An electron in a layer with image forces and an electric field: local-energy bounds

In effective atomic units, H = −½ d²/dz² + 0.25/z + 0.01z acts in the 1D continuum region 0 < z < 10, with ψ = 0 on both walls. The 1/z term is the repulsion from an image charge. The electric force is 0.01, towards the left wall. Bound E, the second level, from both sides.

Bounds, including intermediate ones, are rounded outwards (lower ones down, upper ones up). Gaps and shortfalls come from the printed numbers.

Since 0.25/z + 0.01z ≥ 0.1, and the second level without it is at least 0.1973, E ≥ 0.2973.

Put z = 10x and write ψ = f(x). On 0 < x < 1,
  Hf = [−x f″ + (5 + 20x²)f]/(200x).
The boundary conditions are f(0) = 0 and f(1) = 0. Any such f with one simple node and a bounded local energy e = Hf/f is the second eigenfunction of H − e, with eigenvalue 0, so E lies between the extremes of e. The node is put at x = 1/2. For e to stay finite, f needs f″(0) = 5f′(0), f″(1) = 0 and f″(1/2) = 0.

The simplest choice is f = 18x + 45x² − 375x³ + 560x⁴ − 288x⁵ + 40x⁶ = x(1 − x)(1 − 2x)(18 + 99x − 114x² + 20x³). Then e = (495 − 162x + 416x² − 456x³ + 80x⁴)/(720 + 3960x − 4560x² + 800x³), which is least near x = 0.53 and greatest at x = 0, so 0.280 ≤ E ≤ 0.6875.

Degree 8 allows:
  f = x(1 − x)(1 − 2x)(2 + 11x + 12x² − 60x³ + 54x⁴ − 16x⁵) = 2x + 5x² − 17x³ − 74x⁴ + 258x⁵ − 298x⁶ + 156x⁷ − 32x⁸,
  f′ = 2 + 10x − 51x² − 296x³ + 1290x⁴ − 1788x⁵ + 1092x⁶ − 256x⁷,
  f″ = 10 − 102x − 888x² + 5160x³ − 8940x⁴ + 6552x⁵ − 1792x⁶,
  200x·Hf = 127x² + 843x³ − 5430x⁴ + 9890x⁵ − 9522x⁶ + 7732x⁷ − 6120x⁸ + 3120x⁹ − 640x¹⁰,
  e = (127 + 1224x − 2012x² + 1406x³ − 1280x⁴ + 1080x⁵ − 320x⁶)/(400 + 2200x + 2400x² − 12000x³ + 10800x⁴ − 3200x⁵).
Expand both polynomials in x^j(1 − x)^(6 − j):
j | numerator | denominator | ratio
0 | 127 | 400 | 0.318
1 | 1986 | 4600 | 0.432
2 | 6013 | 19400 | 0.310
3 | 8138 | 27600 | 0.295
4 | 5011 | 17200 | 0.291
5 | 1572 | 5400 | 0.291
6 | 225 | 600 | 0.375
The denominators are positive, so f has no other zero and e is a weighted mean of the ratios. Rows 5 and 1 prove 0.291 ≤ E ≤ 0.432. Subdivision sharpens that to 0.299 ≤ E ≤ 0.375, with e least near x = 0.67.

The next level is Δ ≈ 0.257 higher. Polynomials that share a numerical solution's node, near x = 0.5188, are fitted to flatten e about its energy. Checked exactly, they give:
degree | lower | upper | gap/Δ | seconds
8 | 0.310 | 0.337 | 0.11 | 0.01
10 | 0.3215 | 0.3231 | 0.0062 | 0.02
12 | 0.322343 | 0.322386 | 1.7e-4 | 0.03
14 | 0.32236479 | 0.32236539 | 2.3e-6 | 0.03
17 | 0.3223650902 | 0.3223650946 | 1.7e-8 | 0.06

At E ≈ 0.3224 the eigenfunction's series begins x + 2.5x² − 8.66x³ − 15.4x⁴ + 26.6x⁵, and f/2 begins x + 2.5x² − 8.5x³ − 37x⁴ + 129x⁵. The printed f of degree 8 has ⟨z⟩ ≈ 5.202, against 5.111 for the eigenfunction (both uncertified). Its bounds are 0.30 Δ apart, while its mean energy is only 8.9e-4 Δ below E (from unrounded values). With the node held at 1/2, the fit of degree 17 gives only 0.299 ≤ E ≤ 0.347, a gap of 0.19 Δ. The comparison bound falls short of the best upper bound by 0.098 Δ (potential's minimum).

Local-energy bounds on the same level with ∂ψ/∂z = −σψ at z = 10:
σ | lower | upper
0 | 0.23111 | 0.23112
0.1 | 0.24159 | 0.24160
1 | 0.28915 | 0.28916
∞ (ψ = 0) | 0.32236 | 0.32237